The one-dimensional exponential model of [Li–He]⁺

Four electrons on a continuous line repel by w(r) = exp(−r/3), in atomic units. Fixed nuclei of charges 3 and 2 at x = −0.75 and 0.75 attract each with v(x) = −3 exp(−|x + 0.75|/3) − 2 exp(−|x − 0.75|/3). E is the lowest singlet. Nuclear repulsion is not included.

Bounds, including those on v and orbital energies, are rounded outwards (lower ones down, upper ones up). Gaps come from the printed numbers.

Cutting the line at ±9 with Neumann conditions can only lower E, and v ≥ −0.270 outside. With one, two, three or four electrons out there, their repulsion dropped and the rest bounded as below, the energy is at least −8.055 − 0.270 = −8.325, −6.463 − 2 × 0.270 = −7.003, −3.607 − 3 × 0.270 = −4.417 or −4 × 0.270 = −1.080. So a lower bound for |x| < 9 holds on the whole line, up to −8.325.

At the nuclei, v(−0.75) = −3 − 2 exp(−0.5) = −4.213 and v(0.75) = −3 exp(−0.5) − 2 = −3.820. Inside the cuts, orbitals 1 to 5 have energies of at least −3.607, −2.778, −2.045, −1.548, −1.127. Dropping w gives E ≥ −2 × 3.607 − 2 × 2.778 = −12.770.

A preliminary trial state gives E ≤ −9.06. Bazley's inequality w ≥ P[P(w + c)⁻¹P]⁻¹P − c holds for any projection P and shift c > 0. If P keeps the orbital products with energy under the cutoff −9.06 + 6c, all others stay at or above −9.06, and a finite matrix gives the bound. Projected singly, the pairs in the orbitals (1,1,2,2), even or odd under exchange, would trade means for harmonic means:
pair | number | ⟨w⟩ | 1/⟨1/(w + 0.1)⟩ − 0.1
(1,1) even | 1 | 0.765 | 0.734
(1,2) odd | 3 | 0.662 − 0.092 ≈ 0.570 | 0.540
(1,2) even | 1 | 0.662 + 0.092 ≈ 0.754 | 0.718
(2,2) even | 1 | 0.633 | 0.560
First order is about −12.770 + 0.765 + 3 × 0.570 + 0.754 + 0.633 ≈ −8.908. The cutoff −8.46 keeps 81 singlets and gives −9.078. The best trial state's main configurations in the first eight orbitals have these uncertified weights.
orbitals | energy | in that matrix's lowest state | in the best trial state
(1,1,2,2) | −2 × 3.607 − 2 × 2.778 = −12.770 | 0.8536 | 0.8508
(1,1,2,4) | −2 × 3.607 − 2.778 − 1.548 = −11.540 | 0.0989 | 0.1007
(1,2,2,3) | −3.607 − 2 × 2.778 − 2.045 = −11.208 | 0.0352 | 0.0357
(1,1,3,3) | −2 × 3.607 − 2 × 2.045 = −11.304 | 0.0100 | 0.0103
(1,1,4,4) | −2 × 3.607 − 2 × 1.548 = −10.310 | 0.0009 | 0.0009
(1,2,3,4) | −3.607 − 2.778 − 2.045 − 1.548 = −9.978 | 0.0006 | 0.0006
(1,1,3,5) | −2 × 3.607 − 2.045 − 1.127 = −10.386 | 0.0002 | 0.0002
all others | – | 0.0006 | 0.0008

Rayleigh–Ritz with walls at ±9 gives upper bounds, and gaps are relative to w's effect, 3.70.
c | cutoff | Neumann states | lower | upper | gap | time
0.1 | −8.46 | 81 | −9.0773 | −9.0696 | 0.21% | 60 ms
0.3 | −7.26 | 205 | −9.0738 | −9.0701 | 0.10% | 0.10 s
0.7 | −4.86 | 866 | −9.0718 | −9.0704 | 0.038% | 0.52 s
So −9.0718 ≤ E ≤ −9.0704. Removing electrons in turn (the least spin is lowest, by Lieb–Mattis) leaves [Li–He]²⁺ in [−8.05444, −8.05403], costing 1.01596 to 1.01777, then [Li–He]³⁺ in [−6.46262, −6.46260], costing 1.59141 to 1.59184, then [Li–He]⁴⁺ in [−3.60699, −3.60698], costing 2.85561 to 2.85564.

Moving the two nuclei gives:
distance | nuclear repulsion | that plus E
0.5 | 6w(0.5) = 5.0789 | [−4.4251, −4.4227]
1 | 6w(1) = 4.2992 | [−5.0239, −5.0216]
1.5 | 6w(1.5) = 3.63918 | [−5.4327, −5.4312]
2 | 6w(2) = 3.0805 | [−5.6983, −5.6963]
3 | 6w(3) = 2.2073 | [−5.9474, −5.9444]
The total falls at each step outwards.